Stability against breakup of t μ⁺ π⁻ μ⁻

Four point charges move in continuous three-dimensional space, with H = Σ pᵢ²/2mᵢ + Σᵢ<ⱼ qᵢqⱼ/rᵢⱼ and ħ = 1. Particles 1 to 4 are t, π⁻, μ⁺, μ⁻, with charges +1, −1, +1, −1 and masses 26.58, 1.321, 1, 1 in muon masses, so that energies are in muonic hartree. Only Coulomb forces act, and nothing decays. E is the bottom of the spectrum, at zero total momentum. Labels such as 12 name groups of particles. Is there a bound state, and by how much?

All bounds are rounded outwards (lower ones down, upper ones up), with T and the required −V rounded up. Percentages come from the printed numbers and, except the first trial function's, are rounded down.

By the HVZ theorem the continuum starts at the lowest breakup into two fragments. A trial energy proves binding only against lower bounds on those. A fragment with no attraction counts as 0, and a pair with attraction −g/r and ν = 1/mᵢ + 1/mⱼ has −g²/(2ν). Triples are bounded below by a verified local energy (Barta) or by their pairs. Upper bounds come from Gaussians or from their own breakups. Rounded outwards:
12 (t π⁻): g = 1, ν = 1/26.58 + 1/1.321, energy [−0.62923, −0.62922]
14 (t μ⁻): g = 1, ν = 1/26.58 + 1, energy [−0.48188, −0.48187]
23 (π⁻ μ⁺): g = 1, ν = 1/1.321 + 1, energy [−0.28458, −0.28457]
34 (μ⁺ μ⁻): g = 1, ν = 2, energy −0.25
123 (t π⁻ μ⁺): [−0.63004, −0.62922], not shown to be below its pair 12
124 (t π⁻ μ⁻): [−0.63243, −0.62922], not shown to be below its pair 12
134 (t μ⁺ μ⁻): [−0.48262, −0.48187], not shown to be below its pair 14
234 (π⁻ μ⁺ μ⁻): [−0.28823, −0.28628], at least 0.59% below its pair 23

The breakups are:
fragments | their charges | energy
12 + 34 | 0, 0 | [−0.87923, −0.87922]
14 + 23 | 0, 0 | [−0.76646, −0.76644]
124 + 3 | −1, +1 | [−0.63243, −0.62922]
123 + 4 | +1, −1 | [−0.63004, −0.62922]
134 + 2 | +1, −1 | [−0.48262, −0.48187]
234 + 1 | −1, +1 | [−0.28823, −0.28628]
13 + 24 | +2, −2 | 0
The lowest is 12 + 34.

A first trial function is exp(−Σ aᵢⱼrᵢⱼ²), with a₁₂ = 0.45, a₁₄ = 0.0018, a₂₃ = 6.2×10⁻⁴, a₃₄ = 0.070 and the rest zero. Its kinetic energy is (3/2)Σaν ≈ (3/2)(0.45 × 0.7946 + 0.0018 × 1.038 + 6.2×10⁻⁴ × 1.757 + 0.070 × 2) ≈ 0.751. Each ⟨1/r⟩ is √(8/(πΩ)), where Ω is the pair's resistance in a network of conductances aᵢⱼ: Ω₁₂ = 2.220, Ω₁₃ = 421.2, Ω₁₄ = 414.3, Ω₂₃ = 422.3, Ω₂₄ = 415.4, Ω₃₄ = 14.19. The potential energy is −1.071 + 0.07775 − 0.07840 − 0.07765 + 0.07830 − 0.4236 ≈ −1.495. The total, about −0.744, is 15% short of −0.87923.

Sums of such Gaussians, with every aᵢⱼ locally optimized as a random search adds terms, under a growing cap on their widths, give in ball arithmetic the upper bounds U. Margins are relative, and rounded down.
Gaussians | U | margin below −0.87923 | seconds
1 | −0.743 | −15.5% | 0.1
3 | −0.849 | −3.44% | 0.4
8 | −0.875 | −0.482% | 1.2
20 | −0.87856 | −0.0763% | 2.7
60 | −0.88275 | 0.400% | 6.0
200 | −0.88349 | 0.484% | 21
With one Gaussian, this search didn't improve on the function above.

U first passes −0.87923 with 60 Gaussians. The system is bound, by at least 0.00426. A separate splitting of H into triples gives E ≥ −0.9901, so the binding energy is at most 0.111.

In the last trial state (⟨1/r⟩ is rounded so as to raise the energy, and ⟨r⟩ is uncertified):
pairs | qᵢqⱼ | ⟨1/r⟩ | ⟨r⟩ | ⟨r⟩ of the pair alone
12 | −1 | 1.1718 | 1.33 | 1.19
13 | +1 | 0.27049 | 5.60 | –
14 | −1 | 0.37626 | 5.24 | 1.56
23 | −1 | 0.29126 | 5.65 | 2.64
24 | +1 | 0.28518 | 5.56 | –
34 | −1 | 0.48332 | 3.07 | 3.00
Its potential energy is thus V ≤ −1.7669, and its kinetic energy is found to be T ≤ 0.79777/m₁ + 0.71315/m₂ + 0.13614/m₃ + 0.17750/m₄. For other masses the same state, best dilated, gives E ≤ −V²/(4T). That proves binding if it's below each breakup whose fragments don't have opposite charges, since a 1/r tail binds any that do. For example:
change | T | E ≤ | those breakups ≥ | verdict
m₁ × 0.8 | 0.89102 | −0.8759 | −0.8719 (12 + 34) | bound
m₁ × 1.25 | 0.87751 | −0.8894 | −0.8853 (12 + 34) | bound
m₂ × 0.8 | 1.0185 | −0.7663 | −0.7582 (12 + 34) | bound
m₂ × 1.25 | 0.77554 | −1.0063 | −1.0274 (12 + 34) | undecided
m₃ × 0.8 | 0.91755 | −0.8506 | −0.8515 (12 + 34) | undecided
m₃ × 1.25 | 0.85629 | −0.9114 | −0.9071 (12 + 34) | bound
m₄ × 0.8 | 0.92789 | −0.8411 | −0.8515 (12 + 34) | undecided
m₄ × 1.25 | 0.84802 | −0.9203 | −0.9071 (12 + 34) | bound
At the original masses it's enough that −V ≥ 1.7628 > √(4 × 0.88352 × 0.87923). The repulsions add up to at most 0.5557 and can only raise thresholds, so they could all be 0.73% stronger.

Suppose that only one level of the trial state's symmetry lay below ρ = −0.87923, which isn't proved. With the state's variance of 0.0327 and ρ − U ≥ 0.00426, Temple's inequality would give E ≥ −0.883499 − 0.0327/0.00426 ≥ −8.56, no better than −0.9901. A further calculation, which weights the residual by the inverse kinetic energy (Lehmann and Goerisch), would give −0.9007. Without the hypothesis, this shows only that some level lies between that value and ρ.